43 particles with the Coulomb repulsion 1/r in a periodic 2D cell

43 identical classical particles lie in a periodic cell of area 43, which is a 1 : √2 rectangle. They and their images interact by v(r) = 1/r, in a uniform neutralizing background. Enclose e₀, the least value of the energy per particle e.

Bounds, including those on the frustration, are rounded outwards (lower ones down, upper ones up) after allowing for numerical error, which can move even a round value. Gaps come from the printed bounds.

The edges are 5.514, 7.798, and the wave exp(2πik·x) with indices (n₁ n₂) has k² = q/60.811, where q = 2n₁² + n₂². Take Ewald's split v = s + w with s = erfc(√π r)/r, and let a hat denote the Fourier transform. Then e = b + ½ Σ s(r) + ½ Σ m ŵ(k). The first sum is over a particle's partners and images, averaged over particles, and the second over k ≠ 0, with m = |Σ exp(2πik·x)|²/1849. The constant is b = [−ŝ(0) − w(0)]/2 = −2. Both sums are nonnegative, so e₀ ≥ −2.0001.

A Bravais lattice fits if its reciprocal basis has integer indices with determinant ±43. The best found are:
basis | q | first three r (partners) | ½ Σ s | ½ Σ m ŵ | e, at most
(5 −3) (1 8) | 59, 66 | 0.985 (2), 1.042 (2), 1.263 (2) | 0.0236803 | 0.0236803 | −1.95263
(4 5) (3 −7) | 57, 67 | 0.968 (2), 1.05 (2), 1.295 (2) | 0.024812 | 0.024812 | −1.95037
(2 −7) (5 4) | 57, 66 | 0.968 (2), 1.042 (2), 1.326 (2) | 0.0252 | 0.0252 | −1.9496
(5 2) (4 −7) | 54, 81 | 0.942 (2), 1.154 (2), 1.168 (2) | 0.02552 | 0.02552 | −1.9489
The best of 304 numerical descents is lower by 0.00459. A particle's nearest partners average 0.047 at 0.92, 0.093 at 0.94, 0.093 at 0.96, 0.093 at 0.97, 0.093 at 0.99 and 0.19 at 1.01, and its verified energy gives e₀ ≤ −1.95722.

Following Delsarte and Yudin, move a function g(x) = Σ g_k cos(2πk·x)/43 from the first sum to the second. Both stay nonnegative if g lies below s summed over images and g_k ≥ −ŵ(k), and the bound rises by [g₀ − g(0)]/2. Linear programs find g, and Taylor bounds on boxes prove the inequality. Gaps are relative to the 0.0428 between b and the upper bound. Unused waves have g_k = 0, so their ½ Σ m ŵ is dropped, which is listed for the best trial on the same scale. The relaxed (dual) optimum can give an unused wave an impossible m ≤ −0.002, and the first with k² < 5.5 is named.
q up to | waves | lower bound | gap | dropped | violated | seconds
19 | 46 | −1.9968 | 92% | 50% | m(3 2) = −0.51 | 0.1
38 | 88 | −1.9853 | 66% | 48% | m(4 3) = −0.48 | 0.2
68 | 154 | −1.9774 | 47% | 14% | m(5 6) = −0.039 | 0.6
136 | 306 | −1.96064 | 8.0% | under 0.1% | m(8 3) = −0.19 | 0.3
204 | 460 | −1.96019 | 6.9% | under 0.1% | m(10 3) = −0.069 | 1.2
306 | 690 | −1.96016 | 6.9% | under 0.1% | m(3 17) = −0.017 | 1.9
So −1.96016 ≤ e₀ ≤ −1.95722.

Some waves of the best certificate, with m averaged over those related by symmetry (uncertified; 0 means zero within the solvers' tolerance):
indices | number | q | k | ŵ | ŵ + g_k | m, relaxed | m, trial
(0 1) | 2 | 1 | 0.128 | 5.83 | 5.87 | 0 | 3×10⁻¹⁰
(1 0) | 2 | 2 | 0.181 | 3.58 | 3.62 | 0 | 1×10⁻⁶
(1 1) | 4 | 3 | 0.222 | 2.60 | 2.63 | 0 | 2×10⁻⁶
(2 5) | 4 | 33 | 0.737 | 0.0880 | 0.0654 | 0 | 0.0012
(3 6) | 4 | 54 | 0.942 | 0.0193 | 0.00445 | 0 | 0.0026
(5 2) | 4 | 54 | 0.942 | 0.0193 | 0.0036 | 0 | 0.0059
(2 7) | 4 | 57 | 0.968 | 0.0157 | 0.0026 | 0 | 0.0015
(4 5) | 4 | 57 | 0.968 | 0.0157 | 0.0024 | 0 | 0.0079
(5 3) | 4 | 59 | 0.985 | 0.0138 | 0.0011 | 0 | 0.022
(0 8) | 2 | 64 | 1.026 | 0.00987 | 0 | 0.012 | 0.015
(1 8) | 4 | 66 | 1.042 | 0.00866 | 0 | 0.038 | 0.0086
(5 4) | 4 | 66 | 1.042 | 0.00866 | 0 | 0.060 | 0.020
(3 7) | 4 | 67 | 1.050 | 0.00811 | 0 | 0.32 | 0.77
(4 6) | 4 | 68 | 1.057 | 0.00760 | 0 | 0.28 | 0.015
(2 8) | 4 | 72 | 1.088 | 0.00586 | 0 | 0.31 | 0.0098
(6 0) | 2 | 72 | 1.088 | 0.00586 | 0 | 0.36 | 0.73
(6 1) | 4 | 73 | 1.096 | 0.00550 | 0 | 0.085 | 0.028
(5 5) | 4 | 75 | 1.111 | 0.00484 | 0 | 0.016 | 0.0095
(6 2) | 4 | 76 | 1.118 | 0.00454 | 0 | 0.20 | 0.011
(0 9) | 2 | 81 | 1.154 | 0.00331 | 0 | 0.0061 | 0.0040
(4 7) | 4 | 81 | 1.154 | 0.00331 | 0 | 0.012 | 0.018
Over all waves, and from unrounded values, the trial's ½ Σ (ŵ + g_k) m is 53% of the gap, with 5% from (2 5), and its pairs' s − g is the rest.

The infinite triangular crystal has e = −1.960516. This cell provably frustrates it, by between 0.00035 and 0.0033 per particle.